Temple's bound by hand for the lowest Pᵉ level of charges −3, −1, +9 with masses 4, 1, ∞

Particles 1, 2 and 3 have charges −3, −1, +9 and masses 4, 1, ∞, and move in continuous space. With ħ = 1,
H = p₁²/8 + p₂²/2 − 27/r₁ − 9/r₂ + 3/r₁₂,
where r₁ and r₂ are measured from particle 3.
The Pᵉ sector has L = 1 and even parity. It has no s orbitals, so its continuum starts at E∞ = −364.5, the 2p energy of the pair (1, 3). Enclose its lowest level E₁ with a single exponential, relative to the binding energy B = E∞ − E₁.

Bounds are rounded outwards (lower ones down, upper ones up). Gaps and the final percentages come from the printed numbers.

The next level. Removing the positive term 3/r₁₂ lowers the first levels to −374.625 (2p2p), −369 (2p3p), −367.0312… (2p4p) and −366.12 (2p5p). On 2p2p, 2p3p and 2p4p, r₁₂ has the matrix D ≈ [0.55786, −0.19604, −0.081940; −0.19604, 1.3899, −0.41760; −0.081940, −0.41760, 2.5561], and by Cauchy–Schwarz 1/r₁₂ is at least the operator that is D⁻¹ on them and 0 elsewhere (Bazley's projection). Adding 3D⁻¹ to their energies gives [−368.8784, 0.9106, 0.3330; 0.9106, −366.5859, 0.4236; 0.3330, 0.4236, −365.7777], with eigenvalues −369.205, −366.585 and −365.452. 2p5p and the higher states stay put, so, rounding down, E₂ ≥ −366.59. With no level in between, (H − E₁)(H + 366.59) ≥ 0, which is Temple's E₁ ≥ ⟨H⟩ − σ²/(−366.59 − ⟨H⟩) for a state with ⟨H⟩ < −366.59 and variance σ².

An uncorrelated function. Take φ = A exp(−54r₁ − 3r₂), with wⱼ = xⱼ + iyⱼ, A = w₁z₂ − z₁w₂ and θᵢ the angle at particle i:
Hφ/φ = −369 − 3/r₂ + 3/r₁₂.
Here ⟨1/r₂⟩ = 1.5 and ⟨1/r₁₂⟩ ≈ 1.49544, so ⟨H⟩ ≈ −369.00000 − 4.50000 + 4.48632 = −369.01368, which rounds up to −369.0136. Also ⟨1/r₁₂²⟩ ≈ 2.97351, ⟨1/r₂²⟩ = 3 and ⟨1/(r₂r₁₂)⟩ ≈ 2.97625. The covariances of 1/r₂ and 1/r₁₂ are
[0.750, 0.733; 0.733, 0.737].
Weighted by the coefficients in Hφ/φ, the diagonal gives 6.750 + 6.633 and the cross terms −13.194, so σ² ≈ 0.189. Subtracting 0.189/2.4236 gives −369.0916 ≤ E₁ ≤ −369.0136.

A correlated function. Take φ = A exp(−54r₁ − 3r₂ + 0.05r₁₂):
Hφ/φ ≈ −369.00156 − 3/r₂ + 2.875/r₁₂ + 0.675 cos θ₁ + 0.15 cos θ₂.
Here ⟨1/r₂⟩ ≈ 1.47507, ⟨1/r₁₂⟩ ≈ 1.47059, ⟨cos θ₁⟩ ≈ 0.0553922 and ⟨cos θ₂⟩ ≈ 0.997060, so ⟨H⟩ ≈ −369.00156 − 4.42521 + 4.22795 + 0.03739 + 0.14956 = −369.01187, which rounds up to −369.0118. The covariances of 1/r₂, 1/r₁₂, cos θ₁ and cos θ₂ are
[0.72541, 0.70935, 0.026272, −0.0040078; 0.70935, 0.71299, −2.1922e-4, −0.0039460; 0.026272, −2.1922e-4, 0.19955, −1.4615e-4; −0.0040078, −0.0039460, −1.4615e-4, 6.3112e-5].
Weighted by the coefficients in Hφ/φ, the diagonal gives 6.529 + 5.893 + 0.091 + 0.000001 and the cross terms −12.343, so σ² ≈ 0.170. Subtracting 0.170/2.4218 gives −369.0820 ≤ E₁ ≤ −369.0118.

For scale, a separate calculation with 111 Hylleraas terms gives −369.0143186 ≤ E₁ ≤ −369.0143136, whose upper end gives B ≈ 4.51. These are several choices of exp(−αr₁ − βr₂ + γr₁₂), some tuned on a coarse grid:
choice | α, β, γ | E₁ ≤ | σ² | E₁ ≥ | gap/B
hydrogenic | 54, 4.5, 0 | −367.9203 | 14.64 | −378.93 | 2.4
tuned for ⟨H⟩ at γ = 0 | 54, 3, 0 | −369.0136 | 0.189 | −369.0916 | 0.017
tuned for Temple at γ = 0 | 54, 3, 0 | −369.0136 | 0.189 | −369.0916 | 0.017
tuned for ⟨H⟩ | 54, 3, 0 | −369.0136 | 0.189 | −369.0916 | 0.017
tuned for Temple | 54, 3, 0.05 | −369.0118 | 0.170 | −369.0820 | 0.016
exact cusps | 54, 4.5, 1.2 | −368.7997 | 52.1 | −392.4 | 5.2

One more term, ψ = (1 + t f) A exp(−54r₁ − 3r₂ + 0.05r₁₂), with t chosen for the lower bound:
f | t | E₁ ≤ | σ² | E₁ ≥ | gap/B
r₁₂ | −0.019 | −369.01295 | 0.1516 | −369.0756 | 0.014
r₁₂² | −0.015 | −369.0131 | 0.136 | −369.0693 | 0.012
r₁r₂ cos θ₃ | 0.032 | −369.01197 | 0.1372 | −369.0687 | 0.013
(r₁₂ − r₂) | −0.019 | −369.0119 | 0.1565 | −369.0766 | 0.014
The table leaves out f = (r₁ − r₂)², r₁r₂, r₁, r₂ and r₂², each of which removes under 3% of the lower bound's error. For f = r₁r₂ cos θ₃, in Lehmann's form, E₁ ≥ −366.59 + ‖(H + 366.59)ψ‖²/⟨ψ|H + 366.59|ψ⟩ ≈ −366.59 − (6.0352 − 2.0096t + 31.528t²)/(2.4219 + 0.0060186t − 0.10796t²), which at t = 0.032 is at least −369.0687.

Measured from −369.0143136, that function's upper bound is 0.052% of B higher and its lower bound 1.2% lower, against 120% without repulsion. Bazley's small matrix itself gives E₁ ≥ −369.21, which is 4.3% lower.